Rydberg blockade on a line of 21, at detuning Δ = 6

21 atoms are numbered along a line, and first and second neighbours are blockaded. No such pair may be doubly excited. In units of half the Rabi frequency, H = −Σ σˣᵢ − Δk on the allowed configurations, where k counts excited atoms and Δ = 6. Bound the lowest energy E₀.

Bounds, including those on Hψ/ψ, ⟨k⟩ and the cliques' levels, are rounded outwards (lower ones down, upper ones up) unless marked ≈. Widths come from the printed bounds.

Keeping the blockade only inside the cliques {1,2,3}, {4,5,6}, {7,8,9}, {10,11,12}, {13,14,15}, {16,17,18}, {19,20,21} enlarges the space, which can only lower the energy. Each clique is then a superatom whose drive grows as √size, with lowest level −(6 + √(36 + 4×3))/2 > −6.465, so E₀ ≥ −7×6.465 = −45.255.

Off-diagonal elements are ≤ 0, so E₀ ≥ min Hψ/ψ for any ψ > 0 (Barta). The N(k) configurations with k excitations leave at most F(k) atoms free to be excited. Take ψ = 2.1ᵏ. Then Hψ/ψ (last column) is lowest for an excited set that leaves the most free:
k | N | such a set | its free atoms | F | −k/2.1 − 6k − 2.1F ≥
0 | 1 | {} | {1…21} | 21 | −44.1
1 | 21 | {1} | {4…21} | 18 | −44.28
2 | 171 | {1,4} | {7…21} | 15 | −44.46
3 | 680 | {1,4,7} | {10…21} | 12 | −44.63
4 | 1365 | {1,4,7,10} | {13…21} | 9 | −44.81
5 | 1287 | {1,4,7,10,13} | {16…21} | 6 | −44.99
6 | 462 | {1,4,7,10,13,16} | {19,20,21} | 3 | −45.16
7 | 36 | {1,4,7,10,13,16,19} | {} | 0 | −45.34
So this ψ gives E₀ ≥ −45.34. From above, ψ = 10.1ᵏ weights the rows by N×102.01ᵏ, mostly k = 6 (11.1%) and k = 7 (88.6%). The unrounded weights give ⟨k⟩ ≥ 6.882, so E₀ ≤ −(6 + 2/10.1)⟨k⟩ ≤ −42.65.

Now let ψ be any function of k. Barta gives E₀ ≥ −45.25 if every ratio r(k) = ψ(k+1)/ψ(k) has F(k)r(k) ≤ 45.25 − 6k − k/r(k−1). Rounding each down:
  r(0) = 45.25/21 → 2.154
  r(1) = (45.25 − 6 − 1/2.154)/18 → 2.154
  r(2) = (45.25 − 12 − 2/2.154)/15 → 2.154
  r(3) = (45.25 − 18 − 3/2.154)/12 → 2.154
  r(4) = (45.25 − 24 − 4/2.154)/9 → 2.154
  r(5) = (45.25 − 30 − 5/2.154)/6 → 2.154
  r(6) = (45.25 − 36 − 6/2.154)/3 → 2.154
and finally 45.25 − 42 − 7/2.154 ≈ 0.00023 ≥ 0. This is a tridiagonal eigenproblem with squared off-diagonals (k+1)F(k) = 21, 36, 45, 48, 45, 36, 21. Rayleigh's upper bound replaces F(k) by its mean (k+1)N(k+1)/N(k), giving 21, 2²×171/21 ≈ 32.6, 3²×680/171 ≈ 35.8, 4²×1365/680 ≈ 32.1, 5²×1287/1365 ≈ 23.6, 6²×462/1287 ≈ 12.9, 7²×36/462 ≈ 3.82.

Barta's and Rayleigh's bounds, each optimized separately, with parameters counted after symmetry and widths relative to the 1.7253 that driving provably gains below −42:
  ψ(k), from the two tridiagonal eigenvalues (7 parameters): [−45.2488, −42.6882], 148%
  a factor per excited atom (11 parameters): [−45.2488, −43.5871], 96.3%
  × a function of k (17 parameters): [−45.1965, −43.5876], 93%
  × a factor per free atom (27 parameters, 0.3 s): [−43.8967, −43.6907], 12%
  × pair factors at distance 2 in the blockade graph (35 parameters, 0.2 s): [−43.8629, −43.6951], 9.7%
  eigenvector (all 4023 configurations): [−43.7254, −43.7253]

With 35 parameters, the ψ found by minimizing ⟨H⟩ has min Hψ/ψ ≈ −60.21, while Barta's best ψ has ⟨H⟩ ≈ −43.49.

Eigenvectors also give E₀ ≥ −42.045 at Δ = 5.75 and −45.4109 at 6.25. By concavity in Δ, the ground state's ⟨k⟩ lies between 4(43.7253 − 42.045) = 6.7212 and 4(45.4109 − 43.7253) = 6.7424. So a measurement finds one of the 36 maximum independent sets with probability ≥ ⟨k⟩ − 6 ≥ 0.7212 (numerically 0.76).